Ground-state bootstrap of a chain of quartic oscillators

On the whole of ℝ³, with ħ = 1, H = ½(p_x² + p_y² + p_z²) + V and
  V = (x² + y² + z²) + 0.5(x⁴ + y⁴ + z⁴) + 2[(x² − y²)² + (y² − z²)²].
Bound the ground energy E₀ on both sides.

Bounds, including derived ones, are rounded outwards (lower ones down, upper ones up). Widths and growth factors come from the printed numbers, and keep two significant digits.

Expanded, V = 2.5x⁴ − 4x²y² + 4.5y⁴ − 4y²z² + 2.5z⁴ + x² + y² + z². The ground state is invariant under z → −z, y → −y, x → −x and (x, z) → (z, x). The partial derivatives of V are
  V_x = 10x³ − 8xy² + 2x
  V_y = −8x²y + 18y³ − 8yz² + 2y
  V_z = −8y²z + 10z³ + 2z
Stationarity, ⟨[H, O]⟩ = 0, gives
  O = xp_x: ⟨p_x²⟩ = 10⟨x⁴⟩ − 8⟨x²y²⟩ + 2⟨x²⟩
  O = yp_y: ⟨p_y²⟩ = −8⟨x²y²⟩ + 18⟨y⁴⟩ − 8⟨y²z²⟩ + 2⟨y²⟩
So E₀ = ⟨ε⟩, with ε = 7.5x⁴ − 12x²y² + 13.5y⁴ − 12y²z² + 7.5z⁴ + 2x² + 2y² + 2z².

Every state has ⟨O†O⟩ ≥ 0, and the ground state also has ⟨O†[H, O]⟩ ≥ 0, as O cannot lower its energy. For O = ∂_x + W, with a polynomial W, these are ⟨P⟩ ≥ 0 and ⟨N⟩ ≥ 0, where
  P = xV_x + W² − W_x, N = ½V_xx − 2WV_x + 0.5|∇W|², and likewise in the other variables.

From below:
  O = ∂_x + 1.6x: P₁ = 10x⁴ − 8x²y² + 4.56x² − 1.6
  O = ∂_y + 1.6y: P₂ = −8x²y² + 18y⁴ − 8y²z² + 4.56y² − 1.6
  O = ∂_z + 1.6z: P₃ = −8y²z² + 10z⁴ + 4.56z² − 1.6
  ε − 0.5P₁ − 0.5P₂ − 0.5P₃ = 2.5x⁴ − 4x²y² + 4.5y⁴ − 4y²z² + 2.5z⁴ − 0.28x² − 0.28y² − 0.28z² + 2.4
This equals 2.25 + vᵀGv, where the positive pivots of G's Gaussian elimination show that it is a sum of squares:
  v = (z², y², x², 1), G = [2.5, −2, 0, −0.14; −2, 4.5, −2, −0.14; 0, −2, 2.5, −0.14; −0.14, −0.14, −0.14, 0.15], pivots ≈ 2.5, 2.9, 1.1, 0.032
Hence E₀ ≥ 2.25.

From above:
  O = ∂_x + 4x: N₄ = −80x⁴ + 64x²y² − x² − 4y² + 9
  O = ∂_y + 5.3y: N₅ = 84.8x²y² − 190.8y⁴ + 84.8y²z² − 4x² + 5.8y² − 4z² + 15.045
  O = ∂_z + 4z: N₆ = 64y²z² − 80z⁴ − 4y² − z² + 9
  −ε − 0.16N₄ − 0.12N₅ − 0.16N₆ = 5.3x⁴ − 8.416x²y² + 9.396y⁴ − 8.416y²z² + 5.3z⁴ − 1.36x² − 1.416y² − 1.36z² − 4.6854
This equals −6.1 + vᵀGv:
  v = (z², y², x², 1), G = [5.3, −4.208, 0, −0.68; −4.208, 9.396, −4.208, −0.708; 0, −4.208, 5.3, −0.68; −0.68, −0.708, −0.68, 1.4146], pivots ≈ 5.3, 6.1, 2.4, 0.062
Hence E₀ ≤ 6.1.

Give weight 1 to x, y and z and weight 2 to each momentum. Both conditions, for all O up to a total weight, and stationarity, for products of two such O, form a semidefinite program in the moments. Its least and greatest ⟨H⟩ bound E₀, and its duals are checked exactly. The width between the bounds is relative to the zero-point energy, E₀ − min V ≈ 3.20.

constraints | free moments | lower | upper | width | seconds
⟨V⟩ with position moments only | 6 | 0 | none | — | 0.04
weight 2, without ⟨O†[H, O]⟩ ≥ 0 | 6 | 2.28 | none | — | 0.04
weight 2 (13 operators) | 6 | 2.28 | 6.04 | 1.2 | 0.05
weight 3 (32 operators) | 14 | 3.189 | 3.32 | 0.041 | 0.1
weight 4 (71 operators) | 27 | 3.20042 | 3.2035 | 9.6×10⁻⁴ | 0.3
weight 5 (140 operators) | 49 | 3.2006399 | 3.200655 | 4.7×10⁻⁶ | 0.8
weight 6 (259 operators) | 81 | 3.20064193 | 3.20064204 | 3.4×10⁻⁸ | 5

Trial states give E₀ ≤ 3.214 (Hartree product) and E₀ ≤ 3.20064197 (24 oscillator states a variable). The bootstrap's upper bound passes the first at weight 4.

With constraints left out at weight 4, each bound's distance from the opposite end of the best interval, [3.20064193, 3.20064197], grows by the factor in brackets:

restriction | lower | upper
no product of two momenta | 3.19969 (×4.3) | 3.2041 (×1.2)
no O above weight 2 mixes variables | 3.128 (×330) | 3.45 (×87)
⟨O†O⟩ only without momenta | 2.45 (×3400) | 3.50 (×100)
⟨O†[H, O]⟩ ≥ 0 only to weight 3, stationarity kept | 3.189 (×52) | 3.32 (×42)
no O of weight 4 acts on x or z | 3.1918 (×40) | 3.290 (×31)

The same constraints bound other means. The further columns are uncertified.

mean of | certified at weight 4 | a loose optimum at weight 2, without ⟨O†[H, O]⟩ ≥ 0 | Hartree product state
x² | [0.20606, 0.20683] | 0.3090 | 0.20
y² | [0.1863, 0.1876] | 0.31 | 0.18
x²y² | [0.04173, 0.04224] | 0.095 | 0.038
x²z² | [0.04269, 0.04327] | 0.095 | 0.042
x⁴ | [0.11616, 0.11647] | 0.09549 | 0.11
p_x² | [1.2392, 1.2410] | 0.81 | 1.25

The loose optimum has ⟨x⁴⟩/⟨x²⟩² = 1.00, as if |x| took a single value, while the true ratio is in [2.715, 2.744]. O = x − 0.11x³ + 0.1xy² + 0.01xz² has zero mean, ⟨O[H, O]⟩ ≤ 0.459 and ⟨O²⟩ ≥ 0.1905, so E₁ − E₀ ≤ 2.410 (diagonalization gives 2.398). The harmonic approximation min V + ½Σω, with min V ≈ 0 and ω ≈ 1.41, 1.41, 1.41, gives 2.115, which is provably too low.